Quantum bond vibrations in a C₃₀H₁₈ skeleton with seven six-membered rings

In a Su–Schrieffer–Heeger model without Coulomb terms, 30 π electrons in all, each of spin ½, move on 30 carbon atoms, bonded along 1–2–3–4–5–6–7–8–9–10–11–12–13–14–15–10, 1–30–29–4, 6–11, 7–28–29, 12–19–20–21–22–23–18–19, 13–16–17–18, 16–27–26–25–24–17. The one-electron matrix h has −t on each of the 36 bonds, and each t is the coordinate of its own untruncated oscillator, with the potential (t − 1)²/κ and the quantum ω. In units of an unstrained bond's hopping, κ = 0.8 and ω = 0.1. Enclose the ground energy E, counted from the free oscillators' zero-point energy.

Bounds are rounded outwards (lower ones down, upper ones up), and both terms of a bond's energy are rounded so as to lower it. The tables' gaps come from the printed numbers.

At t = 1, det(x + h) = (x − 1)(x + 1)(x² − 2)(x²⁶ − 33x²⁴ + 475x²² − 3934x²⁰ + 20832x¹⁸ − 74152x¹⁶ + 181635x¹⁴ − 308254x¹² + 360063x¹⁰ − 283658x⁸ + 145149x⁶ − 45211x⁴ + 7593x² − 512). The occupied Hückel levels are −2.605, −2.399, −2.136, −1.971, −1.783, −1.532, −1.414, −1.313, −1.274, −1.136, −1.000, −0.878, −0.737, −0.591, −0.434, which before rounding give −42.403. A Lewis structure that doubles 1–30, 2–3, 4–29, 5–6, 7–28, 8–9, 10–15, 11–12, 13–14, 16–27, 17–24, 18–23, 19–20, 21–22, 25–26, at t = 1.8, gives E ≤ −15·2.8 = −42.

At any geometry the electrons' energy is at least −tr|X|, with X = h − μ, and tr|X| ≤ tr(A + XA⁻¹X)/2 for every matrix A > 0. That is quadratic in the t's, so H lies above a set of softened harmonic oscillators. For μ = 0 and a diagonal A, each atom adds −A/2. A bond gains −ct², with c the mean of 1/A on its two atoms, and its ground energy is −c/(1 − κc) + (ω/2)(√(1 − κc) − 1).
A = 2.4, as in McClelland's bound, gives E ≥ −30·1.2 − 36(0.625 + 0.0092) = −58.8312. Better, take A = 2.2 on the 18 atoms with two bonds and 2.6 on the twelve atoms with three bonds:
eleven bonds of type 2–2: c = 5/11, 1 − κc = 7/11, energy −0.7143 − 0.0102
14 bonds of type 2–3: c = 60/143, 1 − κc = 95/143, energy −0.6316 − 0.0093
eleven bonds of type 3–3: c = 5/13, 1 − κc = 9/13, energy −0.5556 − 0.0084
So E ≥ −(18·2.2 + 12·2.6)/2 − 11·0.7245 − 14·0.6409 − 11·0.564 = −58.5461.

From above, relaxing the bonds to t = 1 + κp, with p the bond order, moves the levels to −3.74, −3.49, −3.13, −2.96, −2.65, −2.27, −2.08, −1.94, −1.88, −1.68, −1.51, −1.32, −1.14, −0.95, −0.75, at an elastic cost of 10.305. From the unrounded levels, that determinant gives E ≤ −52.659, and mixing in states with one phonon and one electron–hole pair gives E ≤ −52.781 (70 ms). The unrounded levels' HOMO–LUMO gap goes from 0.867 to 1.497. The tables give upper minus lower bound relative to the upper bound's gain over Hückel, here 10.378. The choice A = |X|, with μ at the Fermi level, makes the inequality exact at one geometry. At the relaxed one its diagonal is 2.02, 2.02, 1.96, 2.31, 1.88, 2.28, 2.30, 1.97, 1.97, 2.29, 2.22, 2.22, 2.25, 1.99, 1.97, 2.27, 2.27, 2.27, 2.27, 1.99, 2.03, 2.03, 1.99, 1.99, 2.03, 2.03, 1.99, 1.87, 2.32, 1.96. The first two rows are worked above, and each later bound is a separate certificate with a full matrix A.
A | E ≥ | gap
a number | −58.8312 | 58%
by number of bonds | −58.5461 | 56%
|X| with every t ≈ 1.47 | −53.380 | 5.8%
|X| at the relaxed geometry | −53.150 | 3.6%
optimized (90 ms) | −53.145 | 3.5%

At the relaxed geometry the comparison potential touches the true one and is convex, so for classical nuclei that geometry is the global minimum (to 10⁻⁶ in energy). The optimized A leaves frequencies of 0.62 to 0.83 times ω. Against the determinant it loses 0.486, 1.0% of that in the potential's minimum and 99.0% in zero-point energy, while the phonon admixture gains 0.122. Uncertified:
bonds | Hückel p | relaxed t | mean t in the lower bound
1–2 | 0.59 | 1.43 | 1.44
1–30, 2–3 | 0.73 | 1.62 | 1.61
3–4, 29–30 | 0.54 | 1.41 | 1.41
4–5, 28–29 | 0.59 | 1.47 | 1.47
4–29 | 0.49 | 1.41 | 1.41
5–6 | 0.64 | 1.53 | 1.52
6–7 | 0.50 | 1.40 | 1.40
6–11 | 0.46 | 1.34 | 1.34
7–8 | 0.50 | 1.35 | 1.36
7–28 | 0.63 | 1.52 | 1.52
8–9 | 0.78 | 1.66 | 1.65
9–10 | 0.50 | 1.36 | 1.36
10–11 | 0.56 | 1.48 | 1.47
10–15 | 0.56 | 1.44 | 1.44
11–12 | 0.54 | 1.43 | 1.43
12–13 | 0.58 | 1.49 | 1.48
12–19, 13–16 | 0.44 | 1.32 | 1.32
13–14 | 0.57 | 1.45 | 1.44
14–15 | 0.72 | 1.59 | 1.59
16–17, 18–19 | 0.56 | 1.47 | 1.46
16–27, 19–20 | 0.60 | 1.48 | 1.47
17–18 | 0.43 | 1.31 | 1.32
17–24, 18–23 | 0.60 | 1.48 | 1.48
20–21, 22–23, 24–25, 26–27 | 0.69 | 1.56 | 1.56
21–22, 25–26 | 0.63 | 1.50 | 1.49

one change | range of relaxed t | E ≥, relaxed A | E ≥, optimized A | E ≤ | gap
ω = 0.03 | as above | −52.807 | −52.807 | −52.697 | 1.1%
ω = 0.3 | as above | −54.130 | −54.088 | −52.986 | 10%
ω = 0.5 | as above | −55.111 | −54.998 | −53.157 | 17%
ω = 1 | as above | −57.561 | −57.162 | −53.497 | 33%
κ = 0.1 | 1.04 to 1.08 | −43.758 | −43.757 | −43.701 | 4.3%
κ = 0.2 | 1.08 to 1.16 | −45.107 | −45.107 | −44.999 | 4.2%
κ = 0.3 | 1.13 to 1.24 | −46.453 | −46.452 | −46.296 | 4.0%
κ = 1.2 | 1.45 to 2.02 | −58.489 | −58.481 | −57.980 | 3.2%
κ = 1.5 | 1.54 to 2.29 | −62.492 | −62.481 | −61.890 | 3.0%